Ternary alloy on the Kekulé-distorted honeycomb lattice: how to share the energy among clusters

The infinite Kekulé-distorted honeycomb lattice has sites (0,−2), (2,−2), (−2,0), (2,0), (−2,2), (0,2), repeated with periods (7,0) and (0,7), with metric R² = x² + xy + y². Each site holds an atom X, Y or Z. An X or Y has the energy −μ, and a pair of them has V, labelled by its symmetry class and species. Z has no energy.

class | R² | example | pairs per site
1 | 4 | (2,0) to (0,2) | 1
2 | 9 | (2,0) to (5,0) | 1/2

Bound the ground-state energy per site, E₀, for (V₁_XX, V₁_YY, V₁_XY, V₂_XX, V₂_YY, V₂_XY, μ_X, μ_Y) = (10, 6, 3, 1, 1, −6, 1, 4), (8, 4, 3, −3, 2, 1, 7, 8) and (4, 1, −1, 3, −2, 3, 2, 1).

With θ and P the fractions of sites and of ordered pairs that hold those species, the energy per site is E = V₁_XX P₁_XX + V₁_YY P₁_YY + 2V₁_XY P₁_XY + (1/2)V₂_XX P₂_XX + (1/2)V₂_YY P₂_YY + V₂_XY P₂_XY − μ_X θ_X − μ_Y θ_Y. If a cluster's energy ε averages to E over its symmetry images, then E₀ ≥ min ε. Equal shares divide each coefficient by the number of such terms in the cluster. Optimized shares, from a linear program, move weight between terms that are congruent under the lattice's symmetries. Consistent marginals also allow differences of congruent products that are not in H, which average to zero too. Every bound is checked exactly on all states. The clusters need not be nested, and a site's letter also stands for its value.

sites | cluster | terms in θ_X, θ_Y, P₁_XX, P₁_YY, P₁_XY, P₂_XX, P₂_YY, P₂_XY | states up to symmetry
4 | a (2,0), b (5,0), c (0,2), d (0,5) | 4, 4, 1, 1, 2, 2, 2, 4 | 45
6 | a (2,0), b (5,0), c (0,2), d (5,2), e (0,5), f (2,5) | 6, 6, 3, 3, 6, 3, 3, 6 | 138

For (10, 6, 3, 1, 1, −6, 1, 4), take species Y where 2x − y ≡ 3, 6 mod 7; species X for 1, 4; otherwise species Z (6-site cell). Its moments (θ_X, θ_Y, P₁_XX, P₁_YY, P₁_XY, P₂_XX, P₂_YY, P₂_XY) are (1/3, 1/3, 0, 0, 1/6, 0, 0, 1/3), so E₀ ≤ −8/3. The table gives a lowest state of each cluster under equal shares, and its lower bounds. Gaps, in brackets, are relative to the ordering energy (a uniformly random configuration’s energy minus this one’s), 2/9 + 8/3 = 26/9. Consistent marginals gain nothing over optimized shares on these clusters. An entry “same” repeats the bound to its left.

sites | lowest state | equal | optimized
4 | ZYXY | −15/4 (38%) | −11/4 (2.9%)
6 | ZZXYYX | −8/3 | same

So E₀ = −8/3. On 4 sites equal shares pick ZYXY, which, averaged over the cluster's symmetries, gives ⟨aʸ⟩ = 0 but ⟨bʸ⟩ = 1 (aˣ is 1 if a holds X, and otherwise 0), although these are congruent.

For (8, 4, 3, −3, 2, 1, 7, 8), take species Z where 2x + y ≡ 3, 4 mod 14; species X for 9, 12; otherwise species Y (12-site cell). Its moments are (1/3, 1/2, 0, 0, 1/3, 1/3, 1/3, 0), so E₀ ≤ −9/2. Gaps, in brackets, are relative to the ordering energy, −53/18 + 9/2 = 14/9. Consistent marginals gain nothing over optimized shares on these clusters.

sites | lowest state | equal | optimized
4 | ZYXX | −25/4 (113%) | −19/4 (16%)
6 | ZYXZXY | −9/2 | same

So E₀ = −9/2.

For (4, 1, −1, 3, −2, 3, 2, 1), take species Y where x − y ≡ 2, 5, 11, 17 mod 21; species X for 3, 4, 9, 19; otherwise species Z (18-site cell). Its moments are (1/3, 1/3, 0, 0, 1/3, 0, 1/3, 0), so E₀ ≤ −2. Gaps, in brackets, are relative to the ordering energy, −5/18 + 2 = 31/18. Consistent marginals gain nothing over optimized shares on these clusters.

sites | lowest state | equal | optimized
4 | XZYY | −5/2 (29%) | −9/4 (15%)
6 | ZXZYXY | −2 | same

So E₀ = −2. On 4 sites equal shares pick XZYY, which gives ⟨aˣ⟩ = 1/2 but ⟨bˣ⟩ = 0.

The linear programs took 0.05 s on 4 sites and 0.05 s on 6 sites.